Raising a lower bound with batches of operators: 8 electrons in 6 orbitals of carbodiimide with its C–N3 bond stretched to 2.45 Å

Carbodiimide (CH₂N₂, SMILES N=C=N, with its heavy atoms numbered from the left), with its C–N3 bond stretched from 1.20 to 2.45 Å. Bond lengths in Å: N1–C 1.20. We keep 8 electrons in 6 atom-centred combinations of RHF/cc-pVDZ orbitals, and freeze the other 14. They are 1 = sp(C), 2 = sp(N3), 3 = sp(N1), 4 = p(C), 5 = p(N3), 6 = p′(N3).

Let a_p and b_p remove an up and a down electron from orbital p, and E_pq = a_p†a_q + b_p†b_q. Then H = Σ h_pq E_pq + ½ Σ (pq|rs) (E_pq E_rs − δ_qr E_ps) is defined by these rounded integrals, with h_pq = h_qp and (pq|rs) = (qp|rs) = (rs|pq). Any others are set to zero. That can drop small repulsion integrals, apart from their mean field, which we add to h. With that and the rounding, this H is only a model of the active space. Energies are in millihartree.
h11 = −2851, h22 = −3510, h33 = −2297, h44 = −2468, h55 = −3020, h66 = −3143, h12 = −38, h13 = 38, h14 = 20, h15 = 1, h16 = −16, h23 = 3, h24 = 10, h25 = −1, h26 = −118, h34 = 134, h35 = −6, h36 = 3, h45 = −7, h46 = 15, h56 = −1
(11|11) = 658, (11|22) = 269, (11|33) = 292, (11|44) = 556, (11|55) = 243, (11|66) = 260, (22|22) = 762, (22|33) = 148, (22|44) = 220, (22|55) = 634, (22|66) = 669, (33|33) = 745, (33|44) = 367, (33|55) = 139, (33|66) = 143, (44|44) = 621, (44|55) = 202, (44|66) = 211, (55|55) = 666, (55|66) = 628, (66|66) = 736
(13|13) = 3, (14|14) = 86, (25|25) = 105, (26|26) = 113, (34|34) = 8, (56|56) = 35
(11|12) = −6, (11|13) = −7, (11|14) = −13, (11|24) = 3, (11|26) = 37, (11|34) = 15, (11|45) = −3, (22|14) = −11, (22|16) = −12, (22|34) = 5, (33|12) = −5, (33|13) = 7, (33|26) = 11, (33|34) = 13, (33|45) = −4, (44|12) = −8, (44|13) = −4, (44|14) = 21, (44|16) = −3, (44|24) = 4, (44|26) = 25, (44|45) = −6, (55|14) = −9, (55|16) = −13, (55|26) = 5, (55|34) = 4, (55|45) = −3, (66|14) = −11, (66|16) = −16, (66|26) = 11, (66|34) = 5, (66|45) = −3
(13|14) = 10, (14|25) = 7, (14|26) = −3, (14|34) = −9, (14|56) = 3, (16|26) = 3, (25|56) = 3

E₀ is the lowest energy of this finite-basis H for 8 electrons with total spin 0. ⟨H⟩ is linear in the moments γ_pq = ⟨E_pq⟩ and Γ(pq|rs) = ⟨E_pq E_rs⟩ − δ_qr γ_ps, the spin-free one- and two-electron reduced density matrices (RDMs). As H is real, we can take the state to be real, with γ_pq = γ_qp and Γ(pq|rs) = Γ(rs|pq) = Γ(qp|sr). Minimizing ⟨H⟩ over all values of the moments that meet a chosen set of necessary conditions is a semidefinite program, and gives a lower bound (the variational 2-RDM method, or bootstrap).

Our operators are the excitations E_pq, the triplet excitations M_pq = √6 b_p†a_q, the singlet pairs S_pq = b_q a_p + b_p a_q, the triplet pairs T_pq = √6 a_q a_p, the hole pairs S† and T†, and c_p = √2 a_p and c†. The square roots only clear fractions. Averaging a state over all directions of its spin leaves γ and Γ unchanged, so we always do so, for trial states too. Then γ and Γ determine the averages of our operators' products.

The N-representability conditions that we impose are:
- Sum rules, two for the number of electrons and one for the total spin: Σ γ_pp = 8, Σ_r Γ(pq|rr) = 7γ_pq and Σ_r Γ(pr|rq) = −2γ_pq.
- Box bounds: 0 ≤ γ_pp ≤ 2, 0 ≤ Γ(pp|qq) ≤ 4, and any other γ is within ±1 and Γ within ±2.
- ⟨A†A⟩ ≥ 0 for each single operator A above.
- The square O†O has ⟨O†O⟩ ≥ 0 for every real combination O of the operators in a chosen basis, so that their moment matrix ⟨A†B⟩ is positive semidefinite. It has a block for each type of operator, and the constant 1 counts as type E. Complete blocks give the P (S, T), Q (S†, T†) and G (E, M) conditions.

This H is small enough to diagonalize, so we do that first. To make a trial state, we take the main kets of the exact lowest state, and optimize and round their amplitudes. This trial state, which we don't normalize, gives an upper bound. In its kets, pq creates the singlet pair a_p†b_q† + a_q†b_p†, and pp creates a_p†b_p†.
ψ = 200|11 22 33 55⟩ − 111|11 22 34 55⟩ − 62|11 22 33 66⟩ + 34|11 22 34 66⟩ + 31|11 22 44 55⟩ + 31|16 22 33 55⟩ − 22|16 22 34 55⟩ − 22|22 33 44 55⟩ − 20|11 33 55 66⟩ + 12|11 22 33 45⟩ + 11|11 34 55 66⟩ − 9|11 22 44 66⟩ + 8|16 22 33 45⟩ + 7|16 22 44 55⟩ + 7|22 33 44 66⟩ + 6|11 22 35 44⟩ + 5|11 22 36 55⟩ − 5|11 24 33 55⟩ + 4|16 22 35 44⟩ − 3|11 23 44 55⟩ − 3|11 44 55 66⟩ + 3|22 33 55 66⟩ + 2|11 22 33 46⟩ + 2|11 22 36 45⟩ − 2|11 33 45 66⟩ − 2|12 33 55 66⟩ − 2|14 22 36 55⟩ − 2|16 24 33 55⟩ − 2|22 34 55 66⟩ + 2|33 44 55 66⟩ + |11 22 33 56⟩ + |11 22 36 44⟩ − |11 22 46 55⟩ + |11 24 33 66⟩ + |11 26 34 55⟩ − |12 33 44 55⟩ + |12 34 55 66⟩ + |14 22 33 56⟩ − |16 23 44 55⟩ + |22 33 45 66⟩
Its energy is U ≈ −14101.360, and its correlation energy, counted from the determinant of its most occupied natural orbitals, is 39. The orbitals hold 1.93, 1.98, 1.59, 0.43, 1.83 and 0.23 electrons, each rounded separately. By the gap we mean U minus the lower bound, and by a gain or loss a rise or fall of the lower bound. We also solve with complete blocks beforehand, and use that bound and E₀ to judge our progress and decide when to stop.

We start with these operators in the basis:
Complete blocks: S, S†, T, T†
The bound is then −14509.

For a large molecule, one solve for each operator is too slow, so here we add batches of up to 8. A candidate is an operator or small group that would give its block a negative eigenvalue at the minimizer, and its square is that of the lowest eigenvector. In each round we shortlist up to 80 candidates, by cheap estimates that use ψ. Choices are made before rounding, and ties or very near ties are broken arbitrarily. Gains, losses and computed bounds follow from the rounded gaps, so a very small gain or loss shows as zero. Moments, matrix entries, weights and other diagnostics are each rounded from unrounded values, so they can disagree in the last digits, or show as zero when small. Numbers are computed in floating point unless they are called proved. Proved bounds are rounded outwards, and the windows between them come from the printed numbers, as do percentages. By the minimizer we mean the optimal moments, taken near their analytic centre if they aren't unique.

If a square averages to −v at the minimizer, forcing it up to zero should raise the bound by about kv²/2, where k is its stiffness. A new operator often gains more than that, since it allows other squares too. One extra solve gives the stiffness of every square: 1/k = gᵀ(∇²Φ)⁻¹g, where g is the gradient of that average with respect to the independent moments, and Φ = −μ Σ log det is the interior-point solver's barrier, summed over the blocks and scalar inequalities, at the central path's point with μ = gap/200.

Candidates can overlap, if they push the minimizer the same way. With C_ij = g_iᵀ(∇²Φ)⁻¹g_j, the overlap of two is C_ij/√(C_ii C_jj), and a batch's joint estimate is the maximum of w·v − wᵀCw/2 over weights w ≥ 0. We fill batches in several ways: by violation per operator, by estimate per operator, by whatever adds most to the joint estimate per operator, and by estimate within each of the two most promising blocks, if that gives a full batch that is new. To offset the factors √6, we divide the violations in blocks M, T and T† by 3 before comparing them. We then solve again for each batch and keep the best. The gains of single candidates and pairs are shown only for comparison, and the pairs are mostly those with the lowest and highest overlaps.

The dual solution is a certificate: it writes ⟨H⟩ as the bound plus nonnegative terms, such as weighted squares. A term's slack is its value in ψ, so the slacks add up to the gap and show where the bound, or ψ, falls short. In a tight certificate, an operator's square can therefore have a large weight only if the operator nearly annihilates ψ. A certificate's split into squares isn't unique, so squares that we quote in different places can come from different splits.

Round 1. The gap is 408.
Slack in each block or other part of the certificate, leaving out any that rounds to zero: single operators 1, S 36, S† 352, T† 19.
Terms with most slack, taking at most one from each block: the square of S66† − 0.39 S55† + 0.14 S14† + 0.11 S34† + … with weight 55 has 230.
The off-diagonal moments that lower the minimizer's energy most, relative to ψ, are Γ(26|62) = −0.99 (−0.22 in ψ; coefficient 113 in ⟨H⟩, counting every term with this moment) and γ13 = −0.26 (−0.01 in ψ; coefficient 76 in ⟨H⟩).
The candidates in any of the batches:
add | lowest eigenvector of the enlarged matrix | eigenvalue −v | eigenvector's square in ψ | k | kv²/2 | gain
E11, E44, E55, E66 | 0.5 E55 + 0.5 E66 − 0.5 E11 − 0.5 E44 | −1.7 | 0.11 | 420 | 607 | 315
E14, E65 | 0.7 E14 + 0.7 E65 | −0.23 | 0.81 | 23 | 1 | 1
E15, E46 | 0.7 E15 + 0.7 E46 | −0.28 | 0.14 | 16 | 1 | 1
E41, E56 | 0.7 E41 + 0.7 E56 | −0.25 | 0.84 | 23 | 1 | 1
M15, M46 | 0.7 M15 − 0.7 M46 | −0.93 | 0.42 | 3.8 | 2 | 1
M16, M45 | 0.7 M45 − 0.7 M16 | −0.93 | 2.2 | 4.3 | 2 | 1
M51, M54, M61, M64 | 0.6 M51 − 0.6 M54 + 0.4 M61 − 0.4 M64 | −1.0 | 1.4 | 6.1 | 3 | 1
Some pairs of them:
one | other | overlap | gain from both
E11, E44, E55, E66 | E15, E46 | −0.03 | 315
E11, E44, E55, E66 | E41, E56 | 0.06 | 315
E14, E65 | E41, E56 | 0.99 | 1
E14, E65 | M16, M45 | 0.86 | 1
The batches:
filled by | candidates | sum of estimates | joint estimate | gain
most violated | E11, E44, E55, E66; M15, M46; M16, M45 | 611 | 600 | 315
highest estimates | E11, E44, E55, E66; M16, M45; M15, M46 | 611 | 600 | 315
best joint estimate | E11, E44, E55, E66; E15, E46; E14, E65 | 609 | 602 | 317
block E only | E11, E44, E55, E66; E41, E56; E14, E65 | 609 | 600 | 315
block M only | M16, M45; M15, M46; M51, M54, M61, M64 | 7 | 4 | 2
We keep E11, E14, E15, E44, E46, E55, E65 and E66. To see why E55 and E11 go together, note that E55|11 22 33 55⟩ = E11|11 22 33 55⟩. So this ket of ψ is annihilated by E55 − E11. Its square averages to 0.40 in ψ, against 3.6 for E55 alone. The new certificate has E11 in the square of E44 − 0.99 E66 − 0.93 E55 + 0.85 E11 + 0.002 E15 + …, with weight 78, and its cross terms with E11 supply 0.31 of the coefficient 2 of γ15 in ⟨H⟩.

Round 2. The gap is 90.7.
Terms with most slack: the square of E44 − 0.99 E66 − 0.93 E55 + 0.85 E11 + … with weight 78 has 38; the square of S16† + 0.92 S66† + 0.89 S22† − 0.28 S11† + … with weight 13 has 19.
Off the diagonal, the energy is lowered most by Γ(26|62) = −0.58 (−0.22 in ψ; coefficient 113 in ⟨H⟩), γ26 = 0.16 (0.00 in ψ; coefficient −236 in ⟨H⟩) and Γ(14|41) = −0.74 (−0.40 in ψ; coefficient 86 in ⟨H⟩).
The candidates in any of the batches:
add | eigenvector | −v | in ψ | k | kv²/2 | gain
1 | 0.5 E66 + 0.5 E55 − 0.3 E44 − 0.7 + … | −0.066 | 0.056 | 5800 | 13 | 12.0
E13 | 0.5 E44 − 0.5 E66 − 0.4 E55 + 0.4 E13 + … | −0.080 | 0.14 | 570 | 1.8 | 4.1
E22 | 0.5 E11 − 0.5 E22 + 0.5 E44 − 0.4 E14 + … | −0.19 | 0.10 | 210 | 3.8 | 6.2
E26 | 0.5 E26 − 0.5 E14 − 0.3 E55 + 0.3 E44 + … | −0.20 | 0.058 | 230 | 4.6 | 6.2
E33 | 0.6 E33 − 0.5 E66 − 0.5 E55 + 0.4 E44 + … | −0.68 | 0.13 | 190 | 44 | 46.6
E43 | 0.6 E44 − 0.5 E66 + 0.4 E11 + 0.2 E43 + … | −0.069 | 0.071 | 1000 | 2.4 | 7.8
E45 | 0.5 E44 − 0.5 E66 − 0.4 E55 − 0.07 E45 + … | −0.0041 | 0.12 | 5900 | <0.1 | 0.3
E52 | 0.8 E14 + 0.4 E52 − 0.3 E15 − 0.05 E11 + … | −0.10 | 0.060 | 140 | 0.7 | 1.5
E54 | 0.5 E54 − 0.5 E66 + 0.5 E44 − 0.5 E55 + … | −0.089 | 0.089 | 250 | 1.0 | 2.7
E61 | 0.5 E66 + 0.5 E55 − 0.5 E44 − 0.2 E61 + … | −0.057 | 0.084 | 1700 | 2.8 | 5.5
E62 | 0.5 E14 + 0.4 E66 − 0.4 E44 − 0.3 E62 + … | −0.11 | 0.24 | 310 | 1.9 | 4.8
M12, M16 | 0.7 M16 − 0.7 M12 | −0.31 | 0.088 | 25 | 1.2 | 0.9
M21, M24 | 0.8 M24 − 0.6 M21 | −0.24 | 0.028 | 36 | 1.0 | 1.7
M36, M46 | 0.9 M36 − 0.4 M46 | −0.29 | 0.009 | 8.8 | 0.4 | 0.4
M53, M54 | 0.8 M53 + 0.6 M54 | −0.57 | 0.094 | 6.3 | 1.0 | 0.7
Some pairs of them:
one | other | overlap | gain from both
1 | E22 | −0.51 | 52.1
1 | E33 | 0.59 | 52.1
E43 | E45 | −0.05 | 8.6
M36, M46 | M53, M54 | 0.85 | 0.7
The batches:
filled by | candidates | sum of estimates | joint estimate | gain
most violated | E33; E26; E22; E62; E52; M53, M54; E54 | 57.0 | 47 | 63.6
highest estimates | E33; 1; E26; E22; E61; E43; E62; E13 | 74.3 | 60 | 72.8
best joint estimate | E33; E43; E61; E26; E54; M12, M16; E45 | 56.0 | 64 | 68.8
block M only | M12, M16; M21, M24; M53, M54; M36, M46 | 3.6 | 2.8 | 4.4
We keep the constant, E13, E22, E26, E33, E43, E61 and E62. The sum E33 + E44 counts the electrons in sp(N1) and p(C) together, and that number fluctuates much less than its parts: its variance is 0.038 in ψ, against 0.27 for E33 alone. The new certificate has E33 in the square of E44 + 0.97 E11 + 0.68 E33 − 3.07 + …, with weight 212.

Round 3. The gap is 17.92.
The candidates in any of the batches:
add | eigenvector | −v | in ψ | k | kv²/2 | gain
E16 | 0.6 E16 − 0.5 E44 + 0.4 E66 − 0.3 E11 + … | −0.10 | 0.033 | 1000 | 5.0 | 7.83
E21 | 0.6 E21 − 0.4 E66 + 0.3 E11 + 0.3 E44 + … | −0.012 | 0.011 | 3900 | 0.28 | 0.58
E31 | 0.8 E14 + 0.5 E13 − 0.3 E15 + 0.2 E31 + … | −0.012 | 0.016 | 4600 | 0.33 | 0.47
E34 | 0.7 E34 + 0.4 E33 − 0.4 E44 − 0.2 E11 + … | −0.031 | 0.033 | 680 | 0.33 | 1.02
E35 | 0.5 E44 − 0.5 E66 − 0.4 E55 − 0.2 E35 + … | −0.021 | 0.018 | 2500 | 0.55 | 1.93
E41 | 0.8 E14 + 0.5 E13 − 0.3 E15 + 0.1 E41 + … | −0.015 | 0.016 | 4100 | 0.46 | 0.53
E45 | 0.6 E44 − 0.5 E66 − 0.4 E55 − 0.1 E45 + … | −0.025 | 0.022 | 5100 | 1.6 | 3.58
E54 | 0.9 E54 + 0.3 E44 − 0.2 E55 − 0.2 E61 + … | −0.10 | 0.12 | 280 | 1.4 | 1.78
E56 | 0.6 E14 + 0.5 E56 + 0.4 E13 − 0.3 E15 + … | −0.036 | 0.017 | 130 | 0.08 | 0.39
M14, M41, M56, M65 | 0.7 M56 − 0.6 M14 − 0.3 M65 + 0.2 M41 | −0.14 | 0.12 | 39 | 0.38 | 0.49
Some pairs of them:
one | other | overlap | gain from both
E16 | E45 | 0.46 | 8.38
E21 | E34 | 0.05 | 1.61
E31 | E41 | 0.96 | 0.71
E31 | E45 | −0.23 | 4.53
The batches:
filled by | candidates | sum of estimates | joint estimate | gain
most violated | E54; E16; E56; E34; E45; E35; E41; E31 | 9.75 | 6.7 | 12.07
highest estimates | E16; E45; E54; E35; E41; E34; E31; E21 | 9.95 | 6.7 | 12.02
best joint estimate | E16; E31; E54; E45; M14, M41, M56, M65 | 8.71 | 7.3 | 10.03
We keep E16, E31, E34, E35, E41, E45, E54 and E56. The operator E41 − 2 E31 puts an electron into the bonding combination of p(C) and sp(N1), φ4 − 2φ3 (where φ_p is orbital p), which already holds 1.98 electrons. So its square averages to only 0.10 in ψ, against 1.5 for E41 alone.

Round 4. The gap is 5.85.
Terms with most slack: the square of E44 + 0.83 E11 + 0.75 E33 − 2.72 + … with weight 215 has 1.6; the square of T16† + 0.38 T26† − 0.33 T34† + 0.11 T13† + … with weight 22 has 0.9; the square of S11† + 0.22 S33† + 0.21 S22† + 0.19 S16† + … with weight 73 has 0.45.
Off the diagonal, the energy is lowered most by Γ(14|14) = −0.156 (−0.125 in ψ; coefficient 86 in ⟨H⟩), Γ(26|62) = −0.235 (−0.216 in ψ; coefficient 113 in ⟨H⟩) and Γ(26|26) = −0.188 (−0.171 in ψ; coefficient 113 in ⟨H⟩).
The candidates in any of the batches:
add | eigenvector | −v | in ψ | k | kv²/2 | gain
E21 | 0.5 E21 + 0.4 E34 + 0.4 E33 + 0.3 E16 + … | −0.0050 | 0.014 | 2500 | 0.03 | 0.07
E21, E53 | 0.7 E54 − 0.4 E21 + 0.4 E53 − 0.3 E16 + … | −0.023 | 0.018 | 860 | 0.23 | 0.42
E24 | 0.7 E24 − 0.4 E56 − 0.3 E34 − 0.3 E33 + … | −0.0058 | 0.0048 | 600 | 0.01 | 0.05
E25 | 0.7 E14 + 0.6 E25 + 0.3 E13 + 0.1 E41 + … | −0.016 | 0.010 | 2300 | 0.29 | 0.29
E32 | 0.6 E44 − 0.4 E66 − 0.4 E55 + 0.06 E32 + … | −0.0013 | 0.0035 | 110000 | 0.09 | 0.17
E36 | 0.5 E26 − 0.5 E36 − 0.5 E14 + 0.3 E46 + … | −0.0031 | 0.0050 | 1400 | 0.01 | 0.04
E42 | 0.6 E44 − 0.4 E66 − 0.4 E55 + 0.03 E42 + … | −0.0014 | 0.0034 | 100000 | 0.10 | 0.22
E52 | 0.8 E14 + 0.4 E13 + 0.2 E52 + 0.2 E41 + … | −0.010 | 0.013 | 1600 | 0.08 | 0.22
E53 | 0.7 E54 + 0.4 E53 − 0.4 E16 + 0.2 E56 + … | −0.015 | 0.018 | 650 | 0.07 | 0.21
E63 | 0.6 E31 − 0.5 E13 − 0.3 E41 − 0.1 E63 + … | −0.0043 | 0.0062 | 2300 | 0.02 | 0.07
E64 | 0.6 E31 − 0.4 E13 − 0.4 E56 + 0.2 E64 + … | −0.0031 | 0.0076 | 1300 | 0.01 | 0.04
M21, M22, M32 | M22 − 0.2 M21 − 0.07 M32 | −0.0094 | 0.0023 | 3200 | 0.14 | 0.15
M22, M42 | M22 − 0.04 M42 | −0.0058 | 0.0014 | 4800 | 0.08 | 0.09
Some pairs of them:
one | other | overlap | gain from both
E32 | E42 | 0.88 | 0.23
E42 | M21, M22, M32 | −0.13 | 0.42
E53 | M22, M42 | −0.04 | 0.32
E63 | E64 | 0.91 | 0.12
The batches:
filled by | candidates | sum of estimates | joint estimate | gain
most violated | E25; E53; E52; E24; E21; E63; E64; E36 | 0.52 | 0.55 | 1.18
highest estimates | E25; E21, E53; E42; E32; E52; M22, M42 | 0.87 | 0.77 | 1.22
best joint estimate | E25; E52; E32; E21, E53; M21, M22, M32 | 0.83 | 0.84 | 1.24
block E only | E25; E21, E53; E42; E32; E52; E63; E24 | 0.82 | 0.68 | 1.34
We keep E21, E24, E25, E32, E42, E52, E53 and E63. The operator E42 − 2 E32 puts an electron into the bonding combination of p(C) and sp(N1), φ4 − 2φ3, which already holds 1.98 electrons. So its square averages to only 0.10 in ψ, against 1.6 for E42 alone.

Round 5. The gap is 4.51.
Slack by part: single operators 0.08, E 2.18, S 0.25, S† 0.81, T† 1.19.
The candidates in any of the batches:
add | eigenvector | −v | in ψ | k | kv²/2 | gain
E12 | 0.4 E33 − 0.3 E66 − 0.3 E55 − 0.2 E12 + … | −0.0010 | 0.0037 | 37000 | 0.02 | 0.16
E23 | 0.8 E24 + 0.5 E23 + 0.3 E13 − 0.2 E31 + … | −0.0048 | 0.0021 | 5100 | 0.06 | 0.08
E36 | 0.5 E36 + 0.4 E16 − 0.4 E54 − 0.3 E26 + … | −0.0045 | 0.011 | 1400 | 0.01 | 0.06
E51 | 0.6 E54 − 0.4 E25 − 0.3 E16 − 0.2 E51 + … | −0.0019 | 0.012 | 2600 | <0.01 | 0.03
E64 | 0.4 E13 + 0.4 E64 − 0.3 E54 − 0.3 E44 + … | −0.0038 | 0.010 | 2600 | 0.02 | 0.07
M11, M21, M26, M62 | M26 − 0.3 M21 − 0.1 M62 − 0.1 M11 | −0.010 | 0.0016 | 3000 | 0.15 | 0.18
M14, M41, M56, M65 | 0.8 M56 − 0.6 M14 − 0.3 M65 + 0.1 M41 | −0.033 | 0.040 | 35 | 0.02 | 0.03
M22, M42 | M22 − 0.03 M42 | −0.0040 | 0.0011 | 10000 | 0.08 | 0.10
Some pairs of them:
one | other | overlap | gain from both
E12 | M14, M41, M56, M65 | −0.32 | 0.21
E36 | E51 | 0.30 | 0.09
E36 | M11, M21, M26, M62 | 0.08 | 0.23
M11, M21, M26, M62 | M22, M42 | 0.39 | 0.24
The batches:
filled by | candidates | sum of estimates | joint estimate | gain
most violated | E23; E36; E64; M14, M41, M56, M65; E51 | 0.11 | 0.12 | 0.38
highest estimates | E23; M22, M42; M11, M21, M26, M62; E12 | 0.31 | 0.21 | 0.44
best joint estimate | E23; M22, M42; E12; M11, M21, M26, M62 | 0.31 | 0.21 | 0.44
We keep E12, E23, M11, M21, M22, M26, M42 and M62. Since E12 puts an electron into the nearly full sp(C), it nearly annihilates ψ, and its square averages to only 0.067 there. The new certificate has E12 in the square of E44 + 0.87 E11 − 0.12 E12 − 3.33 + …, with weight 290.

Round 6. The gap is 4.07.
Terms with most slack: the square of E44 + 0.87 E11 + 0.8 E33 − 3.27 + … with weight 308 has 1.0; the square of T16† + 0.59 T12† − 0.25 T34† − 0.12 T25† + … with weight 20 has 0.8.
The candidates in any of the batches:
add | eigenvector | −v | in ψ | k | kv²/2 | gain
E36 | 0.5 E16 + 0.4 E36 − 0.3 E26 − 0.3 E54 + … | −0.0032 | 0.0083 | 1700 | 0.01 | 0.06
E51 | 0.5 E56 + 0.4 E54 + 0.4 E24 − 0.2 E51 + … | −0.0027 | 0.0037 | 470 | <0.01 | 0.03
E64 | 0.5 E13 + 0.4 E64 + 0.3 E14 + 0.3 E63 + … | −0.0039 | 0.0095 | 2500 | 0.02 | 0.08
M12 | M22 + 0.1 M12 − 0.05 M21 − 0.03 M42 + … | −0.00091 | 0.00076 | 29000 | 0.01 | 0.03
M14, M41, M56, M65 | 0.8 M56 − 0.6 M14 − 0.3 M65 + 0.1 M41 + … | −0.051 | 0.041 | 33 | 0.04 | 0.09
M24 | 0.9 M22 + 0.3 M26 + 0.2 M24 − 0.1 M21 + … | −0.0010 | 0.0011 | 8200 | <0.01 | 0.02
M36 | M26 − 0.2 M21 − 0.2 M22 − 0.07 M36 + … | −0.00083 | 0.00069 | 13000 | <0.01 | 0.01
M46 | M26 − 0.2 M21 − 0.1 M22 − 0.05 M46 + … | −0.0012 | 0.0010 | 12000 | 0.01 | 0.02
Some pairs of them:
one | other | overlap | gain from both
E64 | M14, M41, M56, M65 | −0.08 | 0.21
M12 | M24 | 0.26 | 0.05
M12 | M46 | 0.20 | 0.05
M36 | M46 | 0.93 | 0.02
The batches:
filled by | candidates | sum of estimates | joint estimate | gain
most violated | M14, M41, M56, M65; E64; E36; E51; M46 | 0.08 | 0.09 | 0.42
highest estimates | E64; M12; M14, M41, M56, M65; E36; M46 | 0.09 | 0.10 | 0.37
best joint estimate | E64; M14, M41, M56, M65; E36; M12; M46 | 0.09 | 0.10 | 0.37
block M only | M12; M14, M41, M56, M65; M46; M36; M24 | 0.06 | 0.06 | 0.18
We keep E36, E51, E64, M14, M41, M46, M56 and M65. The operator E64 + 0.5 E63 takes an electron from the antibonding combination of p(C) and sp(N1), φ4 + 0.5φ3, which holds only 0.04 electrons. So its square averages to only 0.047 in ψ, against 0.38 for E64 alone. The new certificate has E64 in the square of E44 + 0.78 E11 − 0.25 E64 − 3.03 + …, with weight 39.

With 48 operators added, the bound is −14105.01 and the gap is 3.65. We stop here, because little is left to gain in this way.

Completing every block, which gives all of P, Q and G, would leave a gap of 3.20. Adding the T1 and T2 conditions as well, ⟨O†O + OO†⟩ ≥ 0 for every cubic O, would leave 0.493.

The sum-of-squares certificate for the conditions that we chose, rounded to rational numbers and verified in exact arithmetic, proves E₀ ≥ −14105.01. These are some of its main squares:
weight | operator | slack
378 | E44 + 0.77 E11 + 0.63 E33 − 2.93 + … | 0.97
140 | S33† − 0.32 S34† + 0.1 S11† + 0.05 S14† + … | 0.04
124 | E33 + 0.95 E34 + 0.4 E11 − 1.75 + … | 0.32
73 | S22† + 0.36 S55† + 0.23 S66† + 0.1 S26† + … | 0.03
35 | E13 − 0.85 E31 + 0.49 E41 + 0.29 E63 + … | 0.26
18 | S44 + 0.93 S34 + 0.37 S33 − 0.16 S45 + … | 0.11
The sum E33 + E44 counts the electrons in sp(N1) and p(C) together, and that number fluctuates much less than its parts: its variance is 0.038 in ψ, against 0.29 for E44 alone.

With the trial state, we have proved −14105.01 ≤ E₀ ≤ −14101.36, a window of 3.65, or 9.4% of ψ's correlation energy. Our earlier diagonalization gave E₀ ≈ −14101.81, so the lower bound is off by 3.20 and the upper by 0.45.